Moment hierarchy for the mixed-spin (1, 1/2) Heisenberg model on the doubly decorated CdSO₄ net, J = (1, 0.4, 0.8, 0.6)

Spins 1 (A sites) and 1/2 (B and C sites) sit on the infinite CdSO₄ net with two extra sites in a row on every bond. Its 3D cell has ten sites (A1, A2, B1 to B4, C1 to C4), and B2(1,0,0) is B2 shifted by (1,0,0) cells. Each cell's twelve bonds form four symmetry classes:
class 1, J₁ = 1: A1–B1, A1–B2, A2–B3, A2–B4 (making three-site paths)
class 2, J₂ = 0.4: B1–B2(1,0,0), B3–B4(0,1,0) (making dimers)
class 3, J₃ = 0.8: A1–C1, A1–C2, A2–C3, A2–C4 (making three-site paths)
class 4, J₄ = 0.6: C1–C4(0,0,1), C2–C3 (making dimers)
H = Σ J Sᵢ·Sⱼ counts each bond once, with ħ = 1. Bound the ground-state energy per site, e.

Bounds and proved ranges are rounded outwards (lower ends down, upper ends up). Gaps and percentages come from the printed numbers.

Let c₁, c₂, c₃, c₄ be the means of ⟨S·S⟩ over each class. Then e = 0.4 c₁ + 0.08 c₂ + 0.32 c₃ + 0.12 c₄. Squares give a first bound. Their four-spin terms cancel by S×S = iS, and an unbonded pair is given its extreme S·S.
Let S be A1's spin, and L₁ the sum over B1, B2 and L₃ the sum over C1, C2. For U = −2.6 S − L₁ − 0.7 L₃ + iS×(L₁ + 0.7 L₃) and V = 2.6 + S·(L₁ + 0.7 L₃),
  0 ≤ U†·U + V² = 20.28 + 12.6 S·L₁ + 9.45 S·L₃ + 3L₁² + 4.2 L₁·L₃ + 1.47 L₃².
On average S·L₁ = 2c₁, S·L₃ = 2c₃, L₁² ≤ 2, L₁·L₃ ≤ 1 and L₃² ≤ 2, so 25.2 c₁ + 18.9 c₃ ≥ −33.42.
Let S be B1's spin, and L₁ the spin of A1 and L₂ the spin of B2(1,0,0). For U = −2.5 S − 0.5 L₁ − 0.5 L₂ + iS×(L₁ + 0.9 L₂) and V = 1.2 + S·(L₁ + 0.9 L₂),
  0 ≤ U†·U + V² = 6.1275 + 7.9 S·L₁ + 7.45 S·L₂ + L₁² + 1.85 L₁·L₂ + 0.8575 L₂².
On average S·L₁ = c₁, S·L₂ = c₂, L₁² = 2, L₁·L₂ ≤ 0.5 and L₂² = 0.75, so 7.9 c₁ + 7.45 c₂ ≥ −9.695625.
Let S be C1's spin, and L₃ the spin of A1 and L₄ the spin of C4(0,0,1). For U = −1.9 S − 0.3 L₃ − 0.5 L₄ + iS×(0.6 L₃ + L₄) and V = 1 + S·(0.6 L₃ + L₄),
  0 ≤ U†·U + V² = 3.7075 + 3.9 S·L₃ + 5.7 S·L₄ + 0.36 L₃² + 1.2 L₃·L₄ + L₄².
On average S·L₃ = c₃, S·L₄ = c₄, L₃² = 2, L₃·L₄ ≤ 0.5 and L₄² = 0.75, so 3.9 c₃ + 5.7 c₄ ≥ −5.7775.
Multiplying by 0.01251, 0.01074 and 2/95 and adding gives e ≥ −0.64385 + R, with the remainder R = −0.0001 c₁ − 0.00002 c₂ + 0.00146 c₃ (rounded away from zero). Since c₁ ≤ 1/2, c₂ ≤ 1/4 and c₃ ≥ −1, R ≥ −0.00152. So e ≥ −0.6454.

Any state bounds e from above. These repeat a unit along the given cell vectors, perhaps with commuting or disjoint gates on top, so that interval arithmetic can evaluate them on the infinite lattice.
optimized unit | repeated by | e ≤
20 unentangled spins | (1,1,0) (1,−1,0) (0,0,1) | −0.41 + 10⁻⁶
20 spins with 24 commuting gates exp(−iθSᶻSᶻ), one a bond, in local axes | (1,1,0) (1,−1,0) (0,0,1) | −0.5503
two 10-site clusters | (1,1,0) (1,−1,0) (0,0,1) | −0.5798
two 10-site clusters joined by four 4-site and two 2-site gates | (1,1,0) (1,−1,0) (0,0,1) | −0.5878

The matrix ⟨P†Q⟩ over any list of operators is positive semidefinite in every state. A ground state averaged over symmetries keeps its energy, so entries can be equated under translations and 16 point operations, and many vanish or coincide by spin symmetries and time reversal. Optimizing over the remaining entries, or moments, is a semidefinite program, whose dual certificate is verified in interval arithmetic. Lists are centred on A1, B1 and C1, with 1 included, and reach is the sum of an operator's sites' distances from the centre, in bonds. For example, with A1, B1, C1 as sites 0 to 2, the matrix's real part, summed over components, includes
P \ Q | S₀ | S₁ | S₂ | iS₀×S₁ | iS₀×S₂
S₀ | 2 | c₁ | c₃ | −c₁ | −c₃
S₁ | c₁ | 3/4 | ⟨S₁·S₂⟩ | c₁ | 0
S₂ | c₃ | ⟨S₁·S₂⟩ | 3/4 | 0 | c₃
iS₀×S₁ | −c₁ | c₁ | 0 | 1 − (1/2)c₁ | 2⟨S₁·S₂⟩ − Re⟨(S₀·S₁)(S₀·S₂)⟩
iS₀×S₂ | −c₃ | 0 | c₃ | 2⟨S₁·S₂⟩ − Re⟨(S₀·S₁)(S₀·S₂)⟩ | 1 − (1/2)c₃

rung | operators added (how many at each centre) | moments | e ≥ | relative gap to −0.5878 | uncertified c₁, c₂, c₃, c₄ | seconds
1 | Sᵢ to reach 1 (5+3+3) | 9 | −1.0319 | 76% | −1.22, −0.75, −1.22, −0.75 | <0.1
2 | Sᵢ to reach 6 (49+49+49) | 238 | −1.0319 | 76% | −1.22, −0.75, −1.22, −0.75 | <0.1
3 | Sᵢ·Sⱼ on bonds to reach 7 (24+18+18) | 316 | −0.7813 | 33% | −0.99, −0.32, −0.97, −0.39 | 0.1
4 | Sᵢ×Sⱼ on bonds to reach 7 (24+18+18) | 466 | −0.6194 | 5.4% | −0.81, −0.30, −0.67, −0.45 | 0.3
5 | rank-2 SᵢSⱼ on bonds to reach 7 (24+18+18) | 466 | −0.6194 | 5.4% | −0.81, −0.30, −0.67, −0.45 | 0.3
6 | products of spins two steps apart to reach 4 (42+42+42) | 896 | −0.6102 | 3.8% | −0.80, −0.32, −0.65, −0.47 | 0.7
7 | three-spin products to reach 3 (40+20+20) | 1333 | −0.6052 | 3.0% | −0.81, −0.28, −0.65, −0.44 | 2
8 | Sᵢ to reach 7 (85+67+67); Sᵢ·Sⱼ on bonds to reach 11 (48+48+48); Sᵢ×Sⱼ on bonds to reach 11 (48+48+48); rank-2 SᵢSⱼ on bonds to reach 11 (48+48+48); products of spins two steps apart to reach 8 (150+105+105); three-spin products to reach 6 (56+56+56) | 4374 | −0.6029 | 2.6% | −0.81, −0.26, −0.65, −0.43 | 28
Rank 2 is the symmetric traceless part of the tensor product, and pairs two steps apart get all three products. Three-spin products live on connected triples, as Sᵢ(Sⱼ·Sₖ) and Sᵢ·(Sⱼ×Sₖ). The levels of a two-arm star require c₁ + c₂ ≥ −1.25, but rungs 1, 2 and 3 have −1.97, −1.97 and −1.31. Rung 4 has −1.11.

Starting from rung 7's −0.6052, each group of operators is either dropped or extended by one shell, and the extensions' gains were used to choose rung 8:
operators | e ≥ if dropped | next reach (how many) | moments | e ≥ if extended
Sᵢ | −0.6127 | 7 (85+67+67) | 1670 | −0.6051
Sᵢ·Sⱼ on bonds | −0.6054 | 9 (36+30+30) | 1447 | −0.6050
Sᵢ×Sⱼ on bonds | −0.6210 | 9 (36+30+30) | 1558 | −0.6045
rank-2 SᵢSⱼ on bonds | −0.6052 | 9 (36+30+30) | 1672 | −0.6052
products of spins two steps apart | −0.6077 | 6 (78+69+69) | 1661 | −0.6048
three-spin products | −0.6102 | 5 (40+32+32) | 1442 | −0.6051
Dropping Sᵢ×Sⱼ on bonds costs most, 0.0158 or 91% of that rung's gap. Of the extensions that were run, that of Sᵢ×Sⱼ on bonds gains most, 0.0007 or 4.0% of that rung's gap. Adding Sᵢ·Sⱼ on bonds gained 0.2506 at first, but only 0.0002 of that is lost by dropping them now.

Rung 8 raises the −0.6454 worked out above to −0.6029, with a separate certificate that isn't printed. So −0.6029 ≤ e ≤ −0.5878, which is 0.1778 to 0.1929 below the unentangled state's −0.41. Quantum Monte Carlo on 1440 sites at temperature 1/20 gives an uncertified −0.5916 ± 0.0001, 75% of the way from the lower bound to the upper. Minimizing and maximizing a mean under rung 7 and e ≤ −0.5878 bounds it too.
symmetry-averaged mean | rung 8, uncertified | best trial state | proved range
c₁ | −0.808 | −0.805 | −0.918 to −0.649
c₂ | −0.260 | −0.190 | −0.468 to 0.006
c₃ | −0.646 | −0.643 | not run
c₄ | −0.434 | −0.374 | −0.616 to −0.201
S·S on A1–C3 (2 steps) | 0.355 | not run | 0.114 to 0.459
S·S on A1–B1(−1,0,0) (2 steps) | 0.296 | not run | −0.070 to 0.449
S·S on A1–A2 (3 steps) | −0.429 | not run | −0.926 to 0.259
S·S on A1–A1(1,0,0) (3 steps) | −0.414 | not run | not run
S·S on A1–B3 (4 steps) | 0.260 | not run | not run

At other values of J₄, rung 7 and a state with commuting gates, its repeating unit and angles chosen afresh for each row, give these bounds, beside the rung's uncertified means:
J₄ | e ≥ | e ≤ | relative gap | c₁ | c₂ | c₃ | c₄ | S·S on A1–C3
0 | −0.5638 | −0.5173 | 9.0% | −0.76 | −0.32 | −0.74 | 0.00 | 0.00
0.2 | −0.5744 | −0.5263 | 9.1% | −0.77 | −0.31 | −0.72 | −0.32 | 0.34
0.4 | −0.5886 | −0.5372 | 9.6% | −0.79 | −0.29 | −0.68 | −0.39 | 0.36
0.8 | −0.6237 | −0.5654 | 10% | −0.82 | −0.26 | −0.61 | −0.48 | 0.36
1 | −0.6438 | −0.5824 | 11% | −0.84 | −0.24 | −0.57 | −0.52 | 0.36
1.4 | −0.6878 | −0.6217 | 11% | −0.87 | −0.22 | −0.50 | −0.58 | 0.33